NH₃⁸⁺ as a chain with a short middle bond: a lower bound from the local energy of a Jastrow function, built term by term from a shortlist

Two electrons move around these fixed nuclei, with positions (x, y, z) in bohr:
  1: charge 7 at (0, 0, −0.003)
  2: charge 1 at (0, 0, 0.205)
  3: charge 1 at (0, 0, 0.365)
  4: charge 1 at (0, 0, 0.573)
E is the ground-state energy. In atomic units, without the constant repulsion between the nuclei, H = −∇²/2 + V, where ∇ acts on the coordinates of both electrons, u is the distance between them, and V is 1/u plus the sum over electrons and nuclei of −(charge)/(distance). Write Δ for ∇².
A variational calculation with many Gaussians gives −62.539, a little above E (computed). The task is to prove a lower bound without a basis set.

Terms that are alike share a coefficient, and are written as sums:
  Σ is over all the nuclei
  Σ_A is over nucleus 1
  Σ_B is over nucleus 2
  Σ_C is over nucleus 3
  Σ_D is over nucleus 4
  Σ_K is over the pair (2, 3), 0.16 apart
  Σ_L is over the pair (1, 2), 0.21 apart
  Σ_M is over the pair (3, 4), 0.21 apart
Inside a sum, a is an electron's distance from the first nucleus and b from the second. So |∇a| = 1 and Δa = 2/a, and c = ∇a·∇b is the cosine of the angle between the directions to the two nuclei. Also r² = x² + y² + z². A term for one electron stands for its sum over both.
Terms for both electrons depend on u and, inside a sum, on the electrons' distances a₁ and a₂ from the nucleus, on Hylleraas's coordinates s = a₁ + a₂ and t = a₁ − a₂, and on the scalar product h of their positions measured from it. In those terms p = a₁a₂, and c is instead h/p, the cosine of the angle between the electrons. Then
  |∇s|² = 2, |∇t|² = 2, |∇u|² = 2, |∇h|² = (s² + t²)/2, ∇s·∇t = 0, ∇s·∇u = s(1 − c)/u, ∇s·∇h = sc, ∇t·∇u = t(1 + c)/u, ∇t·∇h = −tc, ∇u·∇h = −u, Δs = 2s/p, Δt = −2t/p, Δu = 4/u, Δh = 0.
They may also use w = z/(0.03 + r²), with a subscript for the electron.

The local energy of φ = exp(−S) is
  W = Hφ/φ = V + ΔS/2 − |∇S|²/2.
For any state ψ, integration by parts gives ⟨ψ|H − W|ψ⟩ = ∫|∇ψ − ψ∇φ/φ|²/2 ≥ 0, so E ≥ inf W (Barta's inequality). Here S must be finite inside the region. It may have cusps, but no kink across a surface, which would add a delta function to W. W is concave in the coefficients of S, so optimizing them is a convex problem with one constraint for each configuration, and only a few constraints are active. Adding a multiple of f to S changes W at the rate Δf/2 − ∇S·∇f. It can raise the best bound by at most its coefficient times the sum of these rates, weighted by the active constraints' Lagrange multipliers. Limits are for ε → 0⁺. Where W diverges, the constraint is that its leading coefficient is not negative, and the rates are those of that coefficient. The rates use the printed coefficients. Multipliers and optimized values are only computed. The multipliers add up to 1, apart from those where W diverges, and negligible ones are left out. “Proved” means that W ≥ the bound was verified for all configurations by interval arithmetic on boxes, with 1/r as a coordinate far away, and with each pole bounded through its coefficient. In six dimensions that is costly, so only the last S is proved. To keep it affordable, the optimization holds the coefficient of each pole at a nucleus above 0.084, and that of 1/u above 0.15. The proved bound is rounded down, and the gaps and the final percentage come from the printed energies.

Start with S = α Σ_A(a) + β Σ_B(a) + γ Σ_C(a) + δ Σ_D(a), a product of orbitals on all the nuclei. W's poles at the nuclei must not be negative, so α ≥ 7, β ≥ 1, γ ≥ 1 and δ ≥ 1. But far away all the ∇a are parallel, so |∇S|² tends to at least 200, and the best bound is only −100. S needs each cusp only near its own nucleus.

The first new term comes from a scan of logarithms and reciprocals of sums over the nuclei, with constants sized from the charges and the variational calculation. Every candidate in turn is added, with all the coefficients roughly optimized, and one is picked by how much of the gap to the computed E it closes, with a penalty for its length. The other candidates shown are sampled afterwards, favouring those that gain, but leaving out any that beat it or nearly tie.

Round 1. About 180 candidates are tried for a term ηf, including these:
  f = ln(Σ_A(exp(−8a)) + Σ_B(exp(−8a)) + Σ_C(exp(−8a)) + 0.7 Σ_D(exp(−8a))).
  f = ln(Σ_A(exp(−15a)) + 0.5 Σ_B(exp(−15a)) + Σ_C(exp(−15a)) + Σ_D(exp(−15a))).
  f = ln(Σ_A(exp(−6a)) + Σ_B(exp(−6a)) + 0.5 Σ_C(exp(−6a)) + Σ_D(exp(−6a))).
  f = ln(Σ(exp(−4a))), for which, with m for the sum, ∇m = Σ((−4 exp(−4a))∇a), Δm = Σ((16 − 8/a) exp(−4a)) and Δf = Δm/m − |∇m|²/m².
  f = ln(5 Σ_A(exp(−6a)) + Σ_B(exp(−6a)) + Σ_C(exp(−6a)) + Σ_D(exp(−6a))).
With all the coefficients optimized again:
  f | best η | bound
  ln(Σ_A(exp(−8a)) + Σ_B(exp(−8a)) + Σ_C(exp(−8a)) + 0.7 Σ_D(exp(−8a))) | −0.22 | −66.1
  ln(Σ_A(exp(−15a)) + 0.5 Σ_B(exp(−15a)) + Σ_C(exp(−15a)) + Σ_D(exp(−15a))) | −0.11 | −67.4
  ln(Σ_A(exp(−6a)) + Σ_B(exp(−6a)) + 0.5 Σ_C(exp(−6a)) + Σ_D(exp(−6a))) | −0.37 | −66.0
  ln(Σ(exp(−4a))) | −0.77 | −66.1
  ln(5 Σ_A(exp(−6a)) + Σ_B(exp(−6a)) + Σ_C(exp(−6a)) + Σ_D(exp(−6a))) | −0.48 | −65.2
Keep ln(5 Σ_A(exp(−6a)) + Σ_B(exp(−6a)) + Σ_C(exp(−6a)) + Σ_D(exp(−6a))), so that S = α Σ_A(a) + β Σ_B(a) + γ Σ_C(a) + δ Σ_D(a) + η ln(5 Σ_A(exp(−6a)) + Σ_B(exp(−6a)) + Σ_C(exp(−6a)) + Σ_D(exp(−6a))).
Refined further, the optimum has η ≈ −0.483, δ ≈ 0.364, γ ≈ −0.0513, β ≈ 0.094 and α ≈ 4.41, and before rounding gives inf W ≈ −65.23 (computed), which leaves a gap of 2.7 to the computed E.
At the optimum, the active constraints are:
  (1) electron 1 at (−0.142, 0, 0.098), 0.17 from nucleus 1; electron 2 at (0.289, 0, −0.043), 0.29 from nucleus 1; u ≈ 0.45: multiplier 0.94
  (2) electron 1 at (0, 0, 0.25), 0.045 from nucleus 2; electron 2 at (0, 0, −0.13), 0.13 from nucleus 1; u ≈ 0.38: multiplier 0.06
  (3) electron 1 at (ε, 0, −0.003), on nucleus 1; electron 2 at (0.73, 0, 0.89), 0.80 from nucleus 4; u ≈ 1.2: εW → α − 5.53η − 7 (to three digits), multiplier 4.7
  (4) electron 1 at (ε, 0, 0.205), on nucleus 2; electron 2 at (0.21, 0, −0.46), 0.50 from nucleus 1; u ≈ 0.70: εW → β − 2.05η − 1 (to three digits), multiplier 0.65

Later terms often gain nothing until others are there, so a larger search, which is not shown, first makes a shortlist. From about 310 simple terms, sized in the same way, it adds many to S, picking each to reduce the mean square of W's shortfall below a goal near the computed E. It then drops the least useful of them until 10 are left, and repeats the adding and dropping twice more.
The later rounds go back to the S of round 1, and only decide in what order to add these terms, and when to stop. Each optimizes roughly with every unused one, then fully with the three that look best, and keeps the best of those. Their pairs are tried too, and the best pair is kept instead if it does clearly better and none of the three gains much alone. Only then are the pairs shown, without near-ties. A few other terms are drawn at random for comparison. They are never kept, and are left out if they nearly tie with the best of the three, or beat it.

Round 2. The shortlist has 10 candidates for a term ζf, and these look best:
  f = ln(0.5 + u), Δf = 4/(u(0.5 + u)) − 2/(0.5 + u)².
  f = Σ_A(h/(1 + s)²), Δf = Σ_A(−4hs/(p(1 + s)³) − 4sc/(1 + s)³ + 12h/(1 + s)⁴).
  f = Σ_A(u³/(1 + s)³), Δf = Σ_A(24u/(1 + s)³ − 18su(1 − c)/(1 + s)⁴ − 6su³/(p(1 + s)⁴) + 24u³/(1 + s)⁵).
Another, for comparison:
  f = Σ_B(t⁴/(0.2 + s)⁴), Δf = Σ_B(24t²/(0.2 + s)⁴ − 8t⁴/(p(0.2 + s)⁴) − 8st⁴/(p(0.2 + s)⁵) + 40t⁴/(0.2 + s)⁶).
With all the coefficients optimized again:
  f | rates at (1), (2), (3), (4) | weighted sum | best ζ | bound
  ln(0.5 + u) | −11, −10, 0, 0 | −11 | −0.082 | −64.55
  Σ_A(h/(1 + s)²) | 1.5, 1.6, 0, 0 | 1.5 | 0.25 | −64.98
  Σ_A(u³/(1 + s)³) | −1.3, −0.98, −0.21, 0 | −2.3 | −0.28 | −65.02
  Σ_B(t⁴/(0.2 + s)⁴) | 1.0, −11, 0, −3.7 | −2.1 | no gain (meaning under about 1% of what is left to gain)
Keep ln(0.5 + u), so that S = α Σ_A(a) + β Σ_B(a) + γ Σ_C(a) + δ Σ_D(a) + η ln(5 Σ_A(exp(−6a)) + Σ_B(exp(−6a)) + Σ_C(exp(−6a)) + Σ_D(exp(−6a))) + ζ ln(0.5 + u).
Refined further, the optimum has ζ ≈ −0.0824, η ≈ −0.453, δ ≈ 0.213, γ ≈ 0.0234, β ≈ 0.155 and α ≈ 4.58, and before rounding gives inf W ≈ −64.55 (computed), which leaves a gap of 2.0.
At the optimum, the active constraints are:
  (1) electron 1 at (0.11, 0, 0.09), 0.14 from nucleus 1; electron 2 at (0.69, 0, 0.2), 0.69 from nucleus 2; u ≈ 0.59: multiplier 0.9
  (2) electron 1 at (0, 0, 0.25), 0.045 from nucleus 2; electron 2 at (0, 0, −0.14), 0.14 from nucleus 1; u ≈ 0.39: multiplier 0.08
  (3) electron 1 at (−0.21, 0, 0.11), 0.23 from nucleus 2; electron 2 at (0.21, 0, 0.11), 0.23 from nucleus 2; u ≈ 0.42: multiplier 0.02
  (4) electron 1 at (ε, 0, −0.003), on nucleus 1; electron 2 at (0.14, 0, −0.25), 0.28 from nucleus 1; u ≈ 0.28: εW → α − 5.53η − 7 (to three digits), multiplier 5.4
  (5) electron 1 at (ε, 0, 0.205), on nucleus 2; electron 2 at (0.35, 0, −0.24), 0.42 from nucleus 1; u ≈ 0.57: εW → β − 2.05η − 1 (to three digits), multiplier 0.038

Round 3. The shortlist has nine candidates for a term κf, and these look best:
  f = Σ_A(t²/(1 + s + u)), Δf = Σ_A(4/(1 + s + u) − 4t²/(p(1 + s + u)) − 4t²(2 + c)/(u(1 + s + u)²) − 2st²/(p(1 + s + u)²) + 4st²(1 − c)/(u(1 + s + u)³) + 8t²/(1 + s + u)³).
  f = Σ_A(h/(1 + s)²).
  f = Σ_A(t²/(0.2 + s + u)), Δf = Σ_A(4/(0.2 + s + u) − 4t²/(p(0.2 + s + u)) − 4t²(2 + c)/(u(0.2 + s + u)²) − 2st²/(p(0.2 + s + u)²) + 4st²(1 − c)/(u(0.2 + s + u)³) + 8t²/(0.2 + s + u)³).
Others, for comparison:
  f = Σ_B(t²/(0.5 + u)²), Δf = Σ_B(4/(0.5 + u)² − 4t²/(p(0.5 + u)²) − 8t²(2 + c)/(u(0.5 + u)³) + 12t²/(0.5 + u)⁴).
  f = Σ(u²/(0.3 + s)²), Δf = Σ(12/(0.3 + s)² − 8s(1 − c)/(0.3 + s)³ − 4su²/(p(0.3 + s)³) + 12u²/(0.3 + s)⁴).
  f = u, Δf = 4/u.
  f = Σ_M(1/(0.03 + ab)), Δf = Σ_M(−2a/(b(0.03 + ab)²) − 2b/(a(0.03 + ab)²) − 2c/(0.03 + ab)² + 2a²/(0.03 + ab)³ + 2b²/(0.03 + ab)³ + 4abc/(0.03 + ab)³).
With all the coefficients optimized again:
  f | rates at (1), (2), (3), (4), (5) | weighted sum | best κ | bound
  Σ_A(t²/(1 + s + u)) | −2.2, 0.99, 1.1, −0.39, 0 | −4.0 | −0.32 | −64.17
  Σ_A(h/(1 + s)²) | −1.6, 1.6, 1.0, 0, 0 | −1.3 | −0.52 | −64.07
  Σ_A(t²/(0.2 + s + u)) | −3.3, 2.0, 1.8, −0.88, 0 | −7.5 | −0.24 | −64.17
  Σ_B(t²/(0.5 + u)²) | −10, −11, 2.4, 0, −1.0 | −9.9 | −0.034 | −64.31
  Σ(u²/(0.3 + s)²) | 16, −48, −30, −0.81, −0.99 | 5.5 | 0.028 | −64.44
  u | 2.2, −8.2, −8.2, 0, 0 | 1.2 | 0.053 | −64.50
  Σ_M(1/(0.03 + ab)) | −0.60, −780, 84, 0, 0 | −61 | −0.0036 | −64.39
Keep Σ_A(h/(1 + s)²), so that S = α Σ_A(a) + β Σ_B(a) + γ Σ_C(a) + δ Σ_D(a) + η ln(5 Σ_A(exp(−6a)) + Σ_B(exp(−6a)) + Σ_C(exp(−6a)) + Σ_D(exp(−6a))) + ζ ln(0.5 + u) + κ Σ_A(h/(1 + s)²).
Refined further, the optimum has κ ≈ −0.503, ζ ≈ −0.185, η ≈ −0.461, δ ≈ 0.198, γ ≈ 0.0407, β ≈ 0.14 and α ≈ 4.54, and before rounding gives inf W ≈ −64.07 (computed), which leaves a gap of 1.5.
At the optimum, the active constraints with the largest multipliers, apart from those where W diverges, are:
  (1) electron 1 at (0.1, 0, 0.07), 0.12 from nucleus 1; electron 2 at (0.35, 0, 0.18), 0.35 from nucleus 2; u ≈ 0.27: multiplier 0.46
  (2) electron 1 at (−0.11, 0, 0.1), 0.15 from nuclei 1 and 2; electron 2 at (1.7, 0, −0.8), 1.9 from nucleus 1; u ≈ 2.0: multiplier 0.31
  (3) electron 1 at (0, 0, −0.07), 0.067 from nucleus 1; electron 2 at (0, 0, 2), 1.4 from nucleus 4; u ≈ 2.1: multiplier 0.09
  (4) electron 1 at (0, 0, 0.25), 0.045 from nucleus 2; electron 2 at (0, 0, −0.12), 0.12 from nucleus 1; u ≈ 0.37: multiplier 0.07

Round 4. The shortlist has eight candidates for a term νf, and these look best:
  f = Σ_L((a − b)²), Δf = Σ_L(12 − 4a/b − 4b/a − 4c).
  f = Σ_A(u³/(1 + s)³).
  f = Σ_A(t²/(0.2 + s + u)).
Others, for comparison:
  f = Σ_A(u/(0.2 + s)), Δf = Σ_A(4/(u(0.2 + s)) − 2s(1 − c)/(u(0.2 + s)²) − 2su/(p(0.2 + s)²) + 4u/(0.2 + s)³).
  f = ln(Σ_A(exp(−6a)) + 0.1 Σ_B(exp(−6a)) + Σ_C(exp(−6a)) + Σ_D(exp(−6a))).
With all the coefficients optimized again:
  f | best ν | bound
  Σ_L((a − b)²) | −0.27 | −63.917
  Σ_A(u³/(1 + s)³) | −0.33 | −63.922
  Σ_A(t²/(0.2 + s + u)) | −0.10 | −63.950
  Σ_A(u/(0.2 + s)) | no gain
  ln(Σ_A(exp(−6a)) + 0.1 Σ_B(exp(−6a)) + Σ_C(exp(−6a)) + Σ_D(exp(−6a))) | no gain
Keep Σ_L((a − b)²), so that S = α Σ_A(a) + β Σ_B(a) + γ Σ_C(a) + δ Σ_D(a) + η ln(5 Σ_A(exp(−6a)) + Σ_B(exp(−6a)) + Σ_C(exp(−6a)) + Σ_D(exp(−6a))) + ζ ln(0.5 + u) + κ Σ_A(h/(1 + s)²) + ν Σ_L((a − b)²).
Refined further, the optimum has ν ≈ −0.271, κ ≈ −0.557, ζ ≈ −0.179, η ≈ −0.367, δ ≈ 0.187, γ ≈ 0.0907, β ≈ 0.218 and α ≈ 4.94, and before rounding gives inf W ≈ −63.92 (computed), which leaves a gap of 1.4.
At the optimum, the active constraints with the largest multipliers, apart from those where W diverges, are:
  (1) electron 1 at (0.078, 0, 0.044), 0.091 from nucleus 1; electron 2 at (0.289, 0, 0.19), 0.29 from nucleus 2; u ≈ 0.26: multiplier 0.51
  (2) electron 1 at (−0.11, 0, 0.04), 0.12 from nucleus 1; electron 2 at (0.67, 0, 0.12), 0.68 from nuclei 1 and 2; u ≈ 0.78: multiplier 0.27
  (3) electron 1 at (0, 0, −0.07), 0.067 from nucleus 1; electron 2 at (0, 0, 1.29), 0.72 from nucleus 4; u ≈ 1.4: multiplier 0.15
  (4) electron 1 at (0, 0, 0.26), 0.055 from nucleus 2; electron 2 at (0, 0, −0.11), 0.11 from nucleus 1; u ≈ 0.37: multiplier 0.07

Round 5. The shortlist has seven candidates for a term τf, and these look best:
  f = Σ_A(u³/(1 + s)³).
  f = Σ_A(t²/(0.2 + s + u)).
  f = Σ_A(t²/(1 + s + u)).
Others, for comparison:
  f = Σ_K(ab/(0.05 + a + b)), Δf = Σ_K(2a/(b(0.05 + a + b)) + 2b/(a(0.05 + a + b)) + 2c/(0.05 + a + b) − 2a(2 + c)/(0.05 + a + b)² − 2b(2 + c)/(0.05 + a + b)² + 4ab(1 + c)/(0.05 + a + b)³).
  f = Σ(t²/(1 + s)³), Δf = Σ(4/(1 + s)³ − 4t²/(p(1 + s)³) − 6st²/(p(1 + s)⁴) + 24t²/(1 + s)⁵).
  f = Σ_C(1/(0.03 + a²)), Δf = Σ_C(8a²/(0.03 + a²)³ − 6/(0.03 + a²)²).
With all the coefficients optimized again:
  f | best τ | bound
  Σ_A(u³/(1 + s)³) | −0.44 | −63.76
  Σ_A(t²/(0.2 + s + u)) | −0.11 | −63.75
  Σ_A(t²/(1 + s + u)) | −0.14 | −63.78
  Σ_K(ab/(0.05 + a + b)) | no gain
  Σ(t²/(1 + s)³) | no gain
  Σ_C(1/(0.03 + a²)) | no gain
Keep Σ_A(t²/(0.2 + s + u)), so that S = α Σ_A(a) + β Σ_B(a) + γ Σ_C(a) + δ Σ_D(a) + η ln(5 Σ_A(exp(−6a)) + Σ_B(exp(−6a)) + Σ_C(exp(−6a)) + Σ_D(exp(−6a))) + ζ ln(0.5 + u) + κ Σ_A(h/(1 + s)²) + ν Σ_L((a − b)²) + τ Σ_A(t²/(0.2 + s + u)).
Refined further, the optimum has τ ≈ −0.116, ν ≈ −0.279, κ ≈ −0.457, ζ ≈ −0.19, η ≈ −0.385, δ ≈ 0.309, γ ≈ 0.0446, β ≈ 0.18 and α ≈ 4.84, and before rounding gives inf W ≈ −63.75 (computed), which leaves a gap of 1.2.
At the optimum, the active constraints are:
  (1) electron 1 at (0.19, 0, 0.04), 0.19 from nucleus 1; electron 2 at (−0.19, 0, 0.04), 0.19 from nucleus 1; u ≈ 0.38: multiplier 0.48
  (2) electron 1 at (0.102, 0, 0.027), 0.11 from nucleus 1; electron 2 at (0.299, 0, 0.103), 0.32 from nuclei 1 and 2; u ≈ 0.21: multiplier 0.47
  (3) electron 1 at (0, 0, −0.12), 0.12 from nucleus 1; electron 2 at (0, 0, 1.7), 1.1 from nucleus 4; u ≈ 1.8: multiplier 0.05
  (4) electron 1 at (ε, 0, 0.205), on nucleus 2; electron 2 at (0.21, 0, −0.46), 0.50 from nucleus 1; u ≈ 0.70: εW → β − 2.05η − 0.416ν − 1 (to three digits), multiplier 1.5
  (5) electron 1 at (ε, 0, 0.365), on nucleus 3; electron 2 at (0.02, 0, −0.12), 0.12 from nucleus 1; u ≈ 0.49: εW → γ − 2.7η − 1 (to three digits), multiplier 0.65
  (6) electron 1 at (ε², 0, −0.003), on nucleus 1; electron 2 at (0.7ε, 0, −0.003 − 0.7ε), on nucleus 1; u → 0: ε²W → α − 5.53η − 0.416ν − 7 (to three digits), multiplier 2.7

Round 6. The shortlist has six candidates for a term ξf, and these look best:
  f = Σ_M(1/(0.1 + ab)), Δf = Σ_M(−2a/(b(0.1 + ab)²) − 2b/(a(0.1 + ab)²) − 2c/(0.1 + ab)² + 2a²/(0.1 + ab)³ + 2b²/(0.1 + ab)³ + 4abc/(0.1 + ab)³).
  f = Σ_A(t²/(0.2 + s)²), Δf = Σ_A(4/(0.2 + s)² − 4t²/(p(0.2 + s)²) − 4st²/(p(0.2 + s)³) + 12t²/(0.2 + s)⁴).
  f = 1/(0.01 + r²), Δf = 8r²/(0.01 + r²)³ − 6/(0.01 + r²)².
Others, for comparison:
  f = Σ_L(ln(0.1 + (a − b)²)), Δf = Σ_L(4(a − b)/(a(0.1 + (a − b)²)) − 4(a − b)/(b(0.1 + (a − b)²)) + 4(1 − c)/(0.1 + (a − b)²) + 8(a − b)²(c − 1)/(0.1 + (a − b)²)²).
  f = ln(Σ_A(exp(−8a)) + 0.5 Σ_B(exp(−8a)) + Σ_C(exp(−8a)) + Σ_D(exp(−8a))).
  f = (w₁ − w₂)²/(0.2 + u).
With all the coefficients optimized again:
  f | rates at (1), (2), (3), (4), (5), (6) | weighted sum | best ξ | bound
  Σ_M(1/(0.1 + ab)) | 39, 29, 56, 0, −21, 0 | 22 | 0.0090 | −63.60
  Σ_A(t²/(0.2 + s)²) | 5.8, 1.0, −0.76, 0, 0, 0 | 3.2 | 0.064 | −63.59
  1/(0.01 + r²) | 2500, 1800, 2100, 0, 0, 0 | 2200 | 0.00015 | −63.49
  Σ_L(ln(0.1 + (a − b)²)) | 17, 16, −16, −2.9, 0, −2.9 | 2.7 | 0.053 | −63.69
  ln(Σ_A(exp(−8a)) + 0.5 Σ_B(exp(−8a)) + Σ_C(exp(−8a)) + Σ_D(exp(−8a))) | 38, 23, 54, −3.9, −5.8, −6.9 | 3.5 | 0.046 | −63.63
  (w₁ − w₂)²/(0.2 + u) | 720, 1500, −870, 0, 0, 0 | 1000 | 0.000052 | −63.71
Keep 1/(0.01 + r²), so that S = α Σ_A(a) + β Σ_B(a) + γ Σ_C(a) + δ Σ_D(a) + η ln(5 Σ_A(exp(−6a)) + Σ_B(exp(−6a)) + Σ_C(exp(−6a)) + Σ_D(exp(−6a))) + ζ ln(0.5 + u) + κ Σ_A(h/(1 + s)²) + ν Σ_L((a − b)²) + τ Σ_A(t²/(0.2 + s + u)) + ξ/(0.01 + r²).
Refined further, the optimum has ξ ≈ 0.000151, τ ≈ −0.257, ν ≈ −0.325, κ ≈ −0.142, ζ ≈ −0.166, η ≈ −0.372, δ ≈ 0.295, γ ≈ 0.0785, β ≈ 0.187 and α ≈ 4.89, and before rounding gives inf W ≈ −63.49 (computed), which leaves a gap of 0.95.
At the optimum, the active constraints with the largest multipliers, apart from those where W diverges, are:
  (1) electron 1 at (0.205, 0, 0.057), 0.21 from nucleus 1; electron 2 at (−0.205, 0, 0.057), 0.21 from nucleus 1; u ≈ 0.41: multiplier 0.48
  (2) electron 1 at (0.15, 0, 0.03), 0.15 from nucleus 1; electron 2 at (0.43, 0, 0.11), 0.44 from nuclei 1 and 2; u ≈ 0.29: multiplier 0.23
  (3) electron 1 at (0.064, 0, −0.004), 0.064 from nucleus 1; electron 2 at (0.204, 0, 0.089), 0.22 from nucleus 1; u ≈ 0.17: multiplier 0.23
  (4) electron 1 at (0, 0, −0.05), 0.047 from nucleus 1; electron 2 at (0, 0, 0.05), 0.053 from nucleus 1; u ≈ 0.10: multiplier 0.04

Round 7. The shortlist has five candidates for a term θf, and these look best:
  f = Σ_A(t²/(0.2 + s)²).
  f = Σ_M(1/(0.1 + ab)).
  f = Σ_A(t²/(1 + s + u)).
Another, for comparison:
  f = Σ_C(ln(0.2 + a)), Δf = Σ_C(2/(a(0.2 + a)) − 1/(0.2 + a)²).
With all the coefficients optimized again:
  f | best θ | bound
  Σ_A(t²/(0.2 + s)²) | 0.034 | −63.45
  Σ_M(1/(0.1 + ab)) | 0.0062 | −63.42
  Σ_A(t²/(1 + s + u)) | 0.28 | −63.44
  Σ_C(ln(0.2 + a)) | no gain
Some pairs, as θf + ωg:
  f | g | best θ, ω | bound
  Σ_M(1/(0.1 + ab)) | Σ_A(t²/(0.2 + s)²) | 0.0067, −0.0087 | −63.42
  Σ_A(t²/(1 + s + u)) | Σ_A(t²/(0.2 + s)²) | 0.57, 0.091 | −63.19
  Σ_M(1/(0.1 + ab)) | Σ_A(t²/(1 + s + u)) | 0.0073, 0.16 | −63.35
Keep Σ_A(t²/(1 + s + u)) and Σ_A(t²/(0.2 + s)²), so that S = α Σ_A(a) + β Σ_B(a) + γ Σ_C(a) + δ Σ_D(a) + η ln(5 Σ_A(exp(−6a)) + Σ_B(exp(−6a)) + Σ_C(exp(−6a)) + Σ_D(exp(−6a))) + ζ ln(0.5 + u) + κ Σ_A(h/(1 + s)²) + ν Σ_L((a − b)²) + τ Σ_A(t²/(0.2 + s + u)) + ξ/(0.01 + r²) + θ Σ_A(t²/(1 + s + u)) + ω Σ_A(t²/(0.2 + s)²).
Refined further, the optimum has ω ≈ 0.0907, θ ≈ 0.573, ξ ≈ 0.00012, τ ≈ −0.739, ν ≈ −0.444, κ ≈ −0.167, ζ ≈ −0.185, η ≈ −0.337, δ ≈ 0.226, γ ≈ 0.174, β ≈ 0.21 and α ≈ 5.04, and before rounding gives inf W ≈ −63.19 (computed), which leaves a gap of 0.65.
At the optimum, the active constraints with the largest multipliers, apart from those where W diverges, are:
  (1) electron 1 at (0.136, 0, −0.027), 0.14 from nucleus 1; electron 2 at (0.249, 0, 0.14), 0.26 from nucleus 2; u ≈ 0.20: multiplier 0.39
  (2) electron 1 at (0.055, 0, −0.012), 0.056 from nucleus 1; electron 2 at (−0.276, 0, 0.108), 0.29 from nucleus 2; u ≈ 0.35: multiplier 0.21
  (3) electron 1 at (0.2, 0, 0.05), 0.21 from nucleus 1; electron 2 at (−0.2, 0, 0.05), 0.21 from nucleus 1; u ≈ 0.40: multiplier 0.17
  (4) electron 1 at (0.01, 0.17, 0.06), 0.18 from nucleus 1; electron 2 at (0.17, 0, 0.06), 0.18 from nucleus 1; u ≈ 0.23: multiplier 0.12

Round 8. The shortlist has three candidates for a term σf:
  f = Σ_A(u³/(1 + s)³).
  f = Σ_C(ln(0.5 + a)), Δf = Σ_C(2/(a(0.5 + a)) − 1/(0.5 + a)²).
  f = Σ_M(1/(0.1 + ab)).
Others, for comparison:
  f = ln(Σ_A(exp(−8a)) + 1.5 Σ_B(exp(−8a)) + Σ_C(exp(−8a)) + Σ_D(exp(−8a))).
  f = ln(Σ_A(exp(−15a)) + Σ_B(exp(−15a)) + 1.5 Σ_C(exp(−15a)) + Σ_D(exp(−15a))).
With all the coefficients optimized again:
  f | best σ | bound
  Σ_A(u³/(1 + s)³) | no gain
  Σ_C(ln(0.5 + a)) | no gain
  Σ_M(1/(0.1 + ab)) | 0.0031 | −63.15
  ln(Σ_A(exp(−8a)) + 1.5 Σ_B(exp(−8a)) + Σ_C(exp(−8a)) + Σ_D(exp(−8a))) | no gain
  ln(Σ_A(exp(−15a)) + Σ_B(exp(−15a)) + 1.5 Σ_C(exp(−15a)) + Σ_D(exp(−15a))) | no gain
Some pairs, as σf + λg:
  f | g | best σ, λ | bound
  Σ_C(ln(0.5 + a)) | Σ_A(u³/(1 + s)³) | −0.013, −0.080 | −63.18
  Σ_M(1/(0.1 + ab)) | Σ_A(u³/(1 + s)³) | 0.0029, −0.063 | −63.14
  Σ_M(1/(0.1 + ab)) | Σ_C(ln(0.5 + a)) | 0.014, 0.20 | −62.99
Keep Σ_M(1/(0.1 + ab)) and Σ_C(ln(0.5 + a)), so that S = α Σ_A(a) + β Σ_B(a) + γ Σ_C(a) + δ Σ_D(a) + η ln(5 Σ_A(exp(−6a)) + Σ_B(exp(−6a)) + Σ_C(exp(−6a)) + Σ_D(exp(−6a))) + ζ ln(0.5 + u) + κ Σ_A(h/(1 + s)²) + ν Σ_L((a − b)²) + τ Σ_A(t²/(0.2 + s + u)) + ξ/(0.01 + r²) + θ Σ_A(t²/(1 + s + u)) + ω Σ_A(t²/(0.2 + s)²) + σ Σ_M(1/(0.1 + ab)) + λ Σ_C(ln(0.5 + a)).
Refined further, the optimum has λ ≈ 0.203, σ ≈ 0.0144, ω ≈ 0.105, θ ≈ 0.404, ξ ≈ 0.000102, τ ≈ −0.681, ν ≈ −0.507, κ ≈ −0.206, ζ ≈ −0.189, η ≈ −0.315, δ ≈ 0.18, γ ≈ 0.126, β ≈ 0.228 and α ≈ 5.13, and before rounding gives inf W ≈ −62.99 (computed), which leaves a gap of 0.45.
The search went on, but no later round gained much, so the rest of the shortlist is left unused.

With the coefficients rounded one at a time, optimizing the rest again, and with room left for the interval arithmetic,
  S = 5.13 Σ_A(a) + 0.229 Σ_B(a) + 0.122 Σ_C(a) + 0.18 Σ_D(a) − 0.316 ln(5 Σ_A(exp(−6a)) + Σ_B(exp(−6a)) + Σ_C(exp(−6a)) + Σ_D(exp(−6a))) − 0.1884 ln(0.5 + u) − 0.2 Σ_A(h/(1 + s)²) − 0.5 Σ_L((a − b)²) − 0.677 Σ_A(t²/(0.2 + s + u)) + 0.0001/(0.01 + r²) + 0.4 Σ_A(t²/(1 + s + u)) + 0.105 Σ_A(t²/(0.2 + s)²) + 0.014 Σ_M(1/(0.1 + ab)) + 0.2 Σ_C(ln(0.5 + a))
is proved to give E ≥ −63.04. Without the electrons' repulsion the energy would be −66.91 (computed), so the bound recovers about 89% of what the repulsion adds.